Traces of powers of H for six Pauli strings on two qubits

Each site has a spin ½ with Pauli matrices X, Y, Z, and a string is a product of these. From symmetries and four moments of the spectrum, bound the lowest eigenvalue E₀ of
  (a) H = −Y₁ + X₂ + Y₁X₂ − X₁Z₂ − Z₁Z₂ + Y₁Z₂
  (b) H = Y₁ − 3X₂ − Y₁X₂ + 3X₁Z₂ − 3Z₁Z₂ + 3Y₁Z₂
  (c) H = −3Y₁ + X₂ + Y₁X₂ + 2X₁Z₂ − 2Z₁Z₂ − 2Y₁Z₂

Bounds are rounded outwards (lower ones down, upper ones up). Percentages come from the rounded numbers as printed.

(a) Let τ be the trace divided by 4, which picks out the constant term. Then τ(H) = 0 and τ(H²) = 1 + 1 + 1 + 1 + 1 + 1 = 6. The commuting pairs give
  2(−Y₁)(X₂) = −2Y₁X₂
  2(−Y₁)(Y₁X₂) = −2X₂
  2(−Y₁)(Y₁Z₂) = −2Z₂
  2(X₂)(Y₁X₂) = 2Y₁
  2(Y₁X₂)(−X₁Z₂) = 2Z₁Y₂
  2(Y₁X₂)(−Z₁Z₂) = −2X₁Y₂
so H² = 6 − 2Y₁X₂ − 2X₂ − 2Z₂ + 2Y₁ − 2X₁Y₂ + 2Z₁Y₂. Pairing equal strings, τ(H³) = −2 − 2 − 2 = −6 and τ(H⁴) = 6² + 2² + 2² + 2² + 2² + 2² + 2² = 60.

By Samuelson's inequality, a value taken by a fraction w of a list is within √(variance·(1/w − 1)) of its mean. With w = 1/4, E₀ ≥ −√(6·3) = −3√2 ≥ −4.2427.

The same inequality holds for the spectrum of (H − 1)². For (H − a)², the mean is τ(H²) + a² and the variance is τ(H⁴) − τ(H²)² − 4aτ(H³) + 4a²τ(H²). Here the mean is 6 + 1 = 7 and the variance is 60 − 36 + 24 + 24 = 72. So (E₀ − 1)² ≤ 7 + √(72·3) = 7 + 6√6, and E₀ ≥ −3.658.

The best mixed state proportional to (H − b)² has as its energy the lower root of τ(H²)x² − τ(H³)x − τ(H²)². From 6x² + 6x − 36 = 0, E₀ ≤ −3. To do better, take the state (unnormalized, with Z = 1 on ↑):
  4i|↑↑⟩ + (−1 − 4i)|↑↓⟩ + (−2 + i)|↓↑⟩ + 6|↓↓⟩ on sites 1 and 2, with ⟨Y₁⟩ = 32/37, ⟨X₂⟩ = −28/37, ⟨X₁Z₂⟩ = 10/37, ⟨Y₁X₂⟩ = −33/37, ⟨Y₁Z₂⟩ = −16/37, ⟨Z₁Z₂⟩ = 15/37
This gives ⟨H⟩ = −32/37 − 28/37 − 33/37 − 10/37 − 15/37 − 16/37 = −134/37 ≤ −3.6216.

Hence −3.658 ≤ E₀ ≤ −3.6216, a gap of 1.0% of the trial energy's depth below the spectrum's mean (at 0). Numerically (uncertified) E₀ ≈ −3.6458, so the upper bound has 66% of the slack.

(b) Here τ(H²) = 1 + 9 + 1 + 9 + 9 + 9 = 38. The commuting pairs give
  2(Y₁)(−3X₂) = −6Y₁X₂
  2(Y₁)(−Y₁X₂) = −2X₂
  2(Y₁)(3Y₁Z₂) = 6Z₂
  2(−3X₂)(−Y₁X₂) = 6Y₁
  2(−Y₁X₂)(3X₁Z₂) = 6Z₁Y₂
  2(−Y₁X₂)(−3Z₁Z₂) = 6X₁Y₂
so H² = 38 − 6Y₁X₂ − 2X₂ + 6Z₂ + 6Y₁ + 6X₁Y₂ + 6Z₁Y₂. Pairing equal strings, τ(H³) = 6 − 3·(−2) + 6 = 18 and τ(H⁴) = 38² + 6² + 2² + 6² + 6² + 6² + 6² = 1628.

With w = 1/4, E₀ ≥ −√(38·3) = −√114 ≥ −10.6771.

The same inequality holds for the spectrum of (H − 1)². Here the mean is 38 + 1 = 39 and the variance is 1628 − 1444 − 72 + 152 = 264. So (E₀ − 1)² ≤ 39 + √(264·3) = 39 + 6√22, and E₀ ≥ −7.1941.

From 38x² − 18x − 1444 = 0, E₀ ≤ −5.9321. To do better, take the state:
  4|↑↑⟩ + (1 + i)|↑↓⟩ + (−2 − i)|↓↑⟩ + (−1 + 2i)|↓↓⟩ on sites 1 and 2, with ⟨Y₁⟩ = −1/14, ⟨X₂⟩ = 2/7, ⟨X₁Z₂⟩ = −9/14, ⟨Y₁X₂⟩ = 9/14, ⟨Y₁Z₂⟩ = −1/2, ⟨Z₁Z₂⟩ = 1/2
This gives ⟨H⟩ = −1/14 − 3·(2/7) − 9/14 + 3·(−9/14) − 3·(1/2) + 3·(−1/2) = −13/2 = −6.5.

Hence −7.1941 ≤ E₀ ≤ −6.5, a gap of 11% of the trial energy's depth below the spectrum's mean (at 0). Numerically E₀ ≈ −6.5678, so the lower bound has 90% of the slack.

(c) Here τ(H²) = 9 + 1 + 1 + 4 + 4 + 4 = 23. The commuting pairs give
  2(−3Y₁)(X₂) = −6Y₁X₂
  2(−3Y₁)(Y₁X₂) = −6X₂
  2(−3Y₁)(−2Y₁Z₂) = 12Z₂
  2(X₂)(Y₁X₂) = 2Y₁
  2(Y₁X₂)(2X₁Z₂) = −4Z₁Y₂
  2(Y₁X₂)(−2Z₁Z₂) = −4X₁Y₂
so H² = 23 − 6Y₁X₂ − 6X₂ + 12Z₂ + 2Y₁ − 4X₁Y₂ − 4Z₁Y₂. Pairing equal strings, τ(H³) = −3·2 − 6 − 6 = −18 and τ(H⁴) = 23² + 6² + 6² + 12² + 2² + 4² + 4² = 781.

With w = 1/4, E₀ ≥ −√(23·3) = −√69 ≥ −8.3067.

The same inequality holds for the spectrum of (H − 2)². Here the mean is 23 + 4 = 27 and the variance is 781 − 529 + 144 + 368 = 764. So (E₀ − 2)² ≤ 27 + √(764·3) = 27 + 2√573, and E₀ ≥ −6.6531.

From 23x² + 18x − 529 = 0, E₀ ≤ −5.2030. To do better, take the state:
  7|↑↑⟩ + (−2 − i)|↑↓⟩ + (−2 + 5i)|↓↑⟩ − 3i|↓↓⟩ on sites 1 and 2, with ⟨Y₁⟩ = 41/46, ⟨X₂⟩ = −29/46, ⟨X₁Z₂⟩ = −17/46, ⟨Y₁X₂⟩ = −33/46, ⟨Y₁Z₂⟩ = 29/46, ⟨Z₁Z₂⟩ = 6/23
This gives ⟨H⟩ = −3·(41/46) − 29/46 − 33/46 + 2·(−17/46) − 2·(6/23) − 2·(29/46) = −301/46 ≤ −6.5434.

Hence −6.6531 ≤ E₀ ≤ −6.5434, a gap of 1.7% of the trial energy's depth below the spectrum's mean (at 0). Numerically E₀ ≈ −6.5760, so the lower bound has 70% of the slack.